The saturation field of the extended Hubbard model on the kagome lattice

Spin-½ electrons move on an infinite two-dimensional lattice with sites A, B and C in each cell. Each cell's bonds, with the far end's cell offset in brackets, are A–B, A–C, B–C, B–A(1,0), C–A(0,1), B–C(1,−1). Each site has four bonds.

  H = Σ_bonds [−t T_ij + V n_i n_j] + Σ_sites U d_i,

with T_ij = Σ_σ (c†_iσ c_jσ + h.c.), n_i = n_i↑ + n_i↓ and d_i = n_i↑ n_i↓. Here t = 1, V = 2 and U = 8. There is n = 1 electron per site. A field adds −ω times the total Sᶻ. What is the least ω = ω_c at which the state with all spins up is a ground state?

Bounds are rounded outwards (lower ones down, upper ones up), and Lanczos's values of Δ up; a tiny safety margin can shift even round values. Percentages come from the printed bounds.

A lower bound on ω_c. The polarized state cannot hop, and is an eigenstate of H with energy 4 per site. If one flipped spin changes H by Δ, a dilute gas of them wins for ω < −Δ. Apply S⁻_A − S⁻_B, summed over the cells R with phase exp(ik·R) at k = (0, π). Lanczos's recursion from this state has the diagonal elements 0, 6, 7.4, 61988/7405, ≈7.5698 and squared couplings 12, 10, 1481/150, ≈7.9502. Numbers marked ≈ are rounded from exact fractions, which the later steps use. Two vectors give Δ = 3 − √(9 + 12) ≤ −1.5825, and further ones −1.7904, −1.8169 and −1.8196.
A larger basis has every configuration, up to translation, that H reaches in a few steps from a flip within one site. With 135 of them, the lowest Δ is about −1.814 at k = (0, 0), −1.817 at (0, π/2), −1.820 at (0, π), −1.818 at (π/3, −π/3), −1.821 at (2π/3, −2π/3), −1.819 at (2π/3, 2π/3) and −1.820 at (π, π/2). At k = (2π/3, −2π/3) the proved bounds are:
steps | configurations | ω_c is at least
1 | 15 | 1.6527
2 | 39 | 1.8008
3 | 81 | 1.8198
4 | 135 | 1.8205
Going on to 885 configurations adds nothing at this precision.
The flip can also fall apart. A hole at k = (0, 0) changes H by at most −10.0000, and a distant down electron at k = (0, 0) by at most 12.0000, which together prove nothing.

An upper bound. Spread the terms of one cell of H − ωSᶻ − μ Σ n_i over equivalent places in a cluster operator h. The whole is then a positive sum of symmetric copies of h, so if all spins up is lowest in each, it is an exact ground state. The table has the least ω for which this was proved, with each type of term's total shared equally and with the shares optimized. All sites are equivalent. Sites are named by position, so B10 is site B of cell (1,0).
row | sites | bonds | equal weights | optimized | excess over 1.8205 | seconds
(a) | A00 B00 | 1 | 8.001 | 8.001 | 339% | <0.1
(b) | A00 B00 C00 | 3 | 3.820 | 3.820 | 110% | <0.1
(c) | A00 B00 C00 A01 | 4 | 6.715 | 3.258 | 79% | 0.2
(d) | A01 B01 C01 C10 A11 | 6 | 6.760 | 2.530 | 39% | 0.3
(e) | A01 B01 C01 A02 C10 A11 | 7 | 6.964 | 2.474 | 36% | 2
(f) | A01 B01 C01 A10 B10 C10 A11 | 9 | 6.099 | 2.299 | 26% | 5

Row (a), with sites numbered from 1 as listed, has bonds 12. At ω = 8.01 and μ = 15.987, take
  h = −6 T_12 + 24(d_1 + d_2)/2 + 12 n_1 n_2 − 47.961(n_1 + n_2)/2 − 24.03(Sᶻ_1 + Sᶻ_2)/2.
All spins up has −47.976. With Sᶻ lower by ½, 1, 3/2, … the lowest levels exceed that by about 0.03, 0.02, 12.04, 24.03. So ω_c ≤ 8.01. The table's 8.001 has a separate certificate, not shown, with less rounded coefficients.

Row (b) has bonds 12 13 23. At ω = 3.82 and μ = 13.891, take
  h = −6(T_12 + T_13 + T_23)/3 + 24(d_1 + d_2 + d_3)/3 + 12(n_1 n_2 + n_1 n_3 + n_2 n_3)/3 − 41.673(n_1 + n_2 + n_3)/3 − 11.46(Sᶻ_1 + Sᶻ_2 + Sᶻ_3)/3.
All spins up has −35.403. The levels exceed that by about 0.02, 0.001, 3.84, 3.82, 7.66, 11.46. So ω_c ≤ 3.82.

Row (c) has bonds 12 13 23 34. At ω = 3.26 and μ = 11.633, take
  h = −1.564 T_12 − 3.55(T_13 + T_23)/2 − 0.886 T_34 + 7.598(d_1 + d_2)/2 + 15.405 d_3 + 0.997 d_4 + 0.156 n_1 n_2 + 8.44(n_1 n_3 + n_2 n_3)/2 + 3.404 n_3 n_4 − 11.569(n_1 + n_2)/2 − 19.226 n_3 − 4.104 n_4 − 5.526(Sᶻ_1 + Sᶻ_2)/2 − 3.575 Sᶻ_3 − 0.679 Sᶻ_4.
All spins up has −27.789. The levels exceed that by about 0.50, 0.002, 0.002, 0.29, 1.43, 3.57, 8.24, 9.78. So ω_c ≤ 3.26. The table's 3.258 has a separate certificate.

Row (d) has bonds 12 13 23 24 25 45. At ω = 2.54 and μ = 11.909, take
  h = −4.335(T_12 + T_23 + T_24 + T_25)/4 − 1.665(T_13 + T_45)/2 + 8.098(d_1 + d_3 + d_4 + d_5)/4 + 15.902 d_2 + 13.053(n_1 n_2 + n_2 n_3 + n_2 n_4 + n_2 n_5)/4 − 1.053(n_1 n_3 + n_4 n_5)/2 − 14.988(n_1 + n_3 + n_4 + n_5)/4 − 20.739 n_2 − 4.941(Sᶻ_1 + Sᶻ_3 + Sᶻ_4 + Sᶻ_5)/4 − 2.679 Sᶻ_2.
All spins up has −27.537. The levels exceed that by about 0.29, 0.006, 0.01, 0.01, 0.03, 1.21, 2.31, 3.32, 6.59, 7.62. So ω_c ≤ 2.54. The table's 2.530 has a separate certificate.

Row (f) is best, and equal weights reach only 3.82. Result: 1.8205 ≤ ω_c ≤ 2.299. So no larger complex can lie more than 0.4785 per flip below the best of the trial states. The upper bound comes from row (f), by a separate certificate that is not shown.